Ising model on the flattened diamond lattice, with J₁, J₂, J₃ and Y

The infinite flattened diamond lattice has sites (0,0,0), (1,1,1), repeated with periods (0,0,4), (2,0,2) and (0,2,2), with metric R² = 7x² + 7y² + z². Each site has a spin σ = ±1, and H = Σ J σᵢσⱼ + Σ Y σᵢσⱼσₖσₗ, counting each pair once, with couplings labelled by symmetry class. Y acts on every image of the parallelogram (0,0,0), (1,1,1), (0,0,4), (1,1,5) (2 per site).

class | R² | example | pairs per site
1 | 15 | (0,0,0) to (1,1,1) | 2
2 | 16 | (0,0,0) to (0,0,4) | 1
3 | 23 | (0,0,0) to (−1,1,3) | 2

Bound the ground-state energy per site, E₀, for (J₁, J₂, J₃, Y) = (4, 4, 1, 1), (3, 1, −2, 1) and (−3, −1, 2, 1).

With spatial averages C = ⟨σᵢσⱼ⟩ and U = ⟨σᵢσⱼσₖσₗ⟩, the energy per site is E = 2J₁C₁ + J₂C₂ + 2J₃C₃ + 2YU. An inequality that holds in every state of a small cluster can be averaged over all the cluster's symmetry images. That makes it a linear constraint on these moments in any configuration, periodic or not. Below, a, b, c, … are the values on a cluster's sites, in order, and brackets give the classes of their pairs. Each step adds a constraint that the last optimum violates, and minimizes E again. The steps were picked from a wider search, with the final certificate known.

For (4, 4, 1, 1), E = 8C₁ + 4C₂ + 2C₃ + 2U. Term by term, E ≥ −16 at the moments (C₁, C₂, C₃, U) = (−1, −1, −1, −1).
On the triangle a (0,0,0), b (1,1,1), c (0,0,4) [ab in class 1; ac in 2; bc in 3], ⟨(a+b+c)²⟩ = 3 + 2C₁ + 2C₂ + 2C₃ ≥ 1, as the sum is odd, so L₁ = 1 + C₁ + C₂ + C₃ ≥ 0. It was −2 at the last optimum; now linear programming gives E ≥ −12 at (−1, −1, 1, −1).
On the tetrahedron a (2,0,2), b (1,−1,−1), c (0,0,0), d (1,1,1) [bc, cd, da in 1; ab in 3], one of a = b, b ≠ c, c ≠ d, d ≠ a must fail. Their failure rates obey (1 − C₃)/2 + 3(1 + C₁)/2 ≥ 1, or L₂ = 2 + 3C₁ − C₃ ≥ 0. It was −2; now E ≥ −9 at (−1/2, −1, 1/2, −1).
On the parallelogram a (0,0,0), b (1,1,1), c (0,0,4), d (1,1,5), add these lines, whose means follow the arrows:
  ab + cd → 2C₁
  abcd → U
Over 2⁴ states the least sum is −1, so L₃ = 1 + 2C₁ + U ≥ 0. It was −1; now E ≥ −7 at (−1/2, −1, 1/2, 0).
On the sites of L₃, add:
  ac + bd → 2C₂
  abcd → U
Over 2⁴ states the least sum is −1, so L₄ = 1 + 2C₂ + U ≥ 0. It was −1; now E ≥ −32/5 at (−3/5, −3/5, 1/5, 1/5).
The certificate is E + 32/5 = (14/5)L₁ + (4/5)L₂ + (7/5)L₃ + (3/5)L₄, in which no term is negative. From above, a search of periodic cells suggests σ = +1 only where z ≡ 0, 2 mod 5 (10-site cell). Per cell 16 of 20, 8 of 10 and 8 of 20 pairs are antiparallel, which matches the optimum, so E₀ = −32/5.
Relative to the ordering energy (a uniformly random configuration’s energy minus this one’s), 32/5, the gap went 150%, 88%, 41%, 9.4%, 0, and dropping one constraint reopens it to 88% (L₁), 25% (L₂), 33% (L₃) or 9.4% (L₄). For general couplings the multipliers are (2J₁ + J₂ + 6J₃ − 4Y)/5 on L₁, (2J₁ + J₂ − 4J₃ − 4Y)/5 on L₂, (J₁ − 2J₂ + 3J₃ + 8Y)/5 on L₃ and (2J₂ + 2Y − J₁ − 3J₃)/5 on L₄. Varying Y alone, the proof holds for 1/8 ≤ Y ≤ 2. Below 1/8 the structure is beaten by σ = −1 only where x + y − z ≡ 0, 5 mod 8 (4-site cell), with moments (−1/2, −1, 1/2, 1).

For (3, 1, −2, 1), E = 6C₁ + C₂ − 4C₃ + 2U. With L₁ to L₄, E ≥ −7 at (−1/3, −1/3, 1, −1/3).
The certificate is E + 7 = L₂ + (3/2)L₃ + (1/2)L₄ + 3(1 − C₃). Take σ = −1 only where z ≡ 0 mod 3 (6-site cell). Per cell 8 of 12, 4 of 6 and 0 of 12 pairs are antiparallel, which matches the optimum, so E₀ = −7.
Relative to the ordering energy, 7, dropping one constraint reopens the gap to 29% (L₂), 14% (L₃) or 9.5% (L₄). As C₂ = −1/3 + (1/3)L₂ − (1/2)L₃ + (1/2)L₄ − (1/3)(1 − C₃), any configuration within ε of E₀ has −1/3 − (1/3)ε ≤ C₂ ≤ −1/3 + ε.

For (−3, −1, 2, 1), E = −6C₁ − C₂ + 4C₃ + 2U. With L₁ to L₄, E ≥ −13 at (1, 1, −1, −1).
On the sites of L₁, (b+c−a)² ≥ 1 gives L₅ = 1 − C₁ − C₂ + C₃ ≥ 0. It was −2; now E ≥ −8 at (1, 0, 0, −1).
On the tetrahedron a (2,0,2), b (1,1,1), c (0,0,0), d (1,−1,−1) [ab, bc, cd in 1; da in 3], one of a = b, b = c, c = d, d ≠ a must fail. Their failure rates obey 3(1 − C₁)/2 + (1 + C₃)/2 ≥ 1, or L₆ = 2 − 3C₁ + C₃ ≥ 0. It was −1; now E ≥ −7 at (1/2, 0, −1/2, −1).
On the sites of L₃, add:
  −(ab + cd) → −2C₁
  abcd → U
Over 2⁴ states the least sum is −1, so L₇ = 1 − 2C₁ + U ≥ 0. It was −1; now E ≥ −19/3 at (1/3, −1/3, −1, −1/3).
The certificate is E + 19/3 = (4/3)L₄ + (11/3)L₅ + (1/3)L₆ + (2/3)L₇. Take σ = −1 only where z ≡ 0, 1, 5 mod 6 (6-site cell). Per cell 4 of 12, 4 of 6 and 12 of 12 pairs are antiparallel, which matches the optimum, so E₀ = −19/3.
Relative to the ordering energy, 19/3, the gap went 105%, 26%, 11%, 0, and dropping one constraint reopens it to 21% (L₅), 11% (L₆) or 11% (L₇). Dropping just L₄ costs nothing. The simpler choice of σ = −1 only where x + y − z ≡ 0, 1 mod 8 (4-site cell) has moments (1/2, −1, −1/2, 1), so the certificate's nonzero terms are L₅ = 1 and L₇ = 1, and it lies (11/3)·1 + (2/3)·1 = 13/3 above the lower bound.

The searches whose results were kept took 0.05 s, with candidate clusters and inequalities already listed.